A one-dimensional cluster A₃B₂ with contact forces

The real line holds three bosons A of mass 1 and two bosons B of mass 9. H = Σpᵢ²/2mᵢ + Σgᵢⱼδ(xᵢ − xⱼ) over ten pairs (ħ = 1), where g(AA) = 1, g(AB) = −1 and g(BB) = −2. Is A₃B₂ stable, and where is the bottom E of its spectrum?

Decimal bounds, including those on the margin of stability, are rounded outwards (lower ones down, upper ones up). Percentages come from the printed bounds.

A pair of reduced mass μ has the cusp exp(−κ|x|), with κ = −μg: κ(AA) = −1 × 1/2 = −1/2, κ(AB) = 1 × 9/10 = 9/10 and κ(BB) = 2 × 9/2 = 9. So AB is bound at −½ × 9/10 × 1 = −9/20 and B₂ is bound at −½ × 9 × 2 = −9.

Hall–Post: the internal kinetic energy is the sum of the pairs' relative ones with weights (mᵢ + mⱼ)/21, and each weight divides that pair's energy. Dropping the AA repulsion leaves E ≥ −6 × (9/20)/(10/21) − 9/(6/7) = −1617/100 = −16.1700.

Barta: E is at least the least Hψ/ψ of any positive ψ. The product ψ of the ten cusps cancels every δ, and decays in each gap at the rate a = Σκ of the pairs spanning it. With vᵢ = −∂ᵢ ln ψ/mᵢ, the six orderings up to reflection have
ordering | a | v | Hψ/ψ = −Σ½mv² | probability
AAABB | 4/5, 13/5, 27/5, 117/10 | −4/5, −9/5, −14/5, −7/10, 13/10 | −8/25 − 81/50 − 98/25 − 441/200 − 1521/200 = −1567/100 | 0.1009
AABAB | 4/5, 13/5, 107/10, 117/10 | −4/5, −9/5, −9/10, −1, 13/10 | −8/25 − 81/50 − 729/200 − 1/2 − 1521/200 = −1369/100 | 0.0509
AABBA | 4/5, 13/5, 107/10, 4/5 | −4/5, −9/5, −9/10, 11/10, 4/5 | −8/25 − 81/50 − 729/200 − 1089/200 − 8/25 = −227/20 | 0.7449
ABAAB | 4/5, 107/10, 107/10, 117/10 | −4/5, −11/10, 0, −1, 13/10 | −8/25 − 1089/200 − 1/2 − 1521/200 = −1387/100 | 0.0124
ABABA | 4/5, 107/10, 107/10, 4/5 | −4/5, −11/10, 0, 11/10, 4/5 | −8/25 − 1089/200 − 1089/200 − 8/25 = −1153/100 | 0.0905
BAAAB | 117/10, 107/10, 107/10, 117/10 | −13/10, 1, 0, −1, 13/10 | −1521/200 − 1/2 − 1/2 − 1521/200 = −1621/100 | 0.0004
The least value, in BAAAB, proves E ≥ −1621/100 = −16.2100. The probabilities go as 1/Πa, halved for ABABA and BAAAB with no separate mirror image, and averaging with their unrounded values gives E ≤ −11.9546.

The v need not be a gradient. Squaring ∂ᵢ + mᵢvᵢ proves E ≥ −max Σ½mv² whenever the separation speeds of two neighbours, before and after their exchange, add up to at least −2g: −2 for AA, 2 for AB and 4 for BB. The optimum rounds to this, with v reversed and negated in mirror images.
ordering | v | Σ½mv²
AAABB | −0.14, −1.14, −2.14, −0.81, 1.19 | 12.2743
AABAB | −0.55, −1.55, −0.96, −0.29, 1.23 | 12.3498
AABBA | −0.85, −1.85, −0.94, 1.06, 1.54 | 12.2907
ABAAB | −0.94, −1.06, 0.35, −0.65, 1.2 | 12.2505
ABABA | −1.24, −1.09, 0, 1.09, 1.24 | 12.2305
BAAAB | −1.12, 1, 0, −1, 1.12 | 12.2896
In AABBA, for instance, AA has 2 × (−1) = −2, AB has 0.91 + 1.09 = 2 with ABABA, BB has 2 × 2 = 4 and BA has 0.48 + 1.52 = 2 with AABAB. Hence E ≥ −12.3498.

For an upper bound, let the rate in a gap depend freely on the two groups that it separates: a = 1.1 for A–A₂B₂, 11.3 for B–A₃B, 2.7 for A₂–AB₂, 10.9 for AB–A₂B and 4.9 for B₂–A₃.
ordering | probability | v | Σ½mv² | contacts Σga
AAABB | 0.1480 | −1.1, −1.6, −2.2, −32/45, 113/90 | 13.67 | 1.1 + 2.7 − 4.9 − 22.6 = −23.7
AABAB | 0.0665 | −1.1, −1.6, −41/45, −0.4, 113/90 | 12.79 | 1.1 − 2.7 − 10.9 − 11.3 = −23.8
AABBA | 0.6835 | −1.1, −1.6, −41/45, 49/45, 1.1 | 11.56 | 1.1 − 2.7 − 21.8 − 1.1 = −24.5
ABAAB | 0.0165 | −1.1, −49/45, 0, −0.4, 113/90 | 13.11 | −1.1 − 10.9 + 10.9 − 11.3 = −12.4
ABABA | 0.0847 | −1.1, −49/45, 0, 49/45, 1.1 | 11.88 | −1.1 − 10.9 − 10.9 − 1.1 = −24
BAAAB | 0.0008 | −113/90, 0.4, 0, −0.4, 113/90 | 14.35 | −11.3 + 10.9 + 10.9 − 11.3 = −0.8
The unrounded entries give E ≤ −12.0633, and sums of 3, 8 and 24 such functions, with identical particles told apart and then symmetrized, give −12.0960, −12.1264 and −12.1371 (5.6 s).

Against E ≤ −12.1371, relative gaps are 33% for Hall–Post, 34% for Barta and 1.2% for the unrounded v, whose bound is −12.2864 (20 ms). Dropping the AA repulsion lowers that to −14.188. Uncertified, the optimum's multipliers (and the trial state) give probability 0.578 (0.652) to AABBA, 0.254 (0.179) to AAABB and 0.070 (0.081) to ABABA, the trial state's three likeliest orderings, while ⟨δ⟩ is 0.36 (0.48) for AA, 1.23 (1.24) for AB and 9.15 (9.14) for BB.

The same bound on the fragments gives thresholds of at least −11.7390 for A + A₂B₂, at least −10.7251 for A₂ + AB₂, −9 for B₂ + A₃, at least −1.0964 for AB + A₂B and at least −0.7528 for B + A₃B. So A₃B₂ is stable, by at least 0.3981, or about 3.3% of |E|.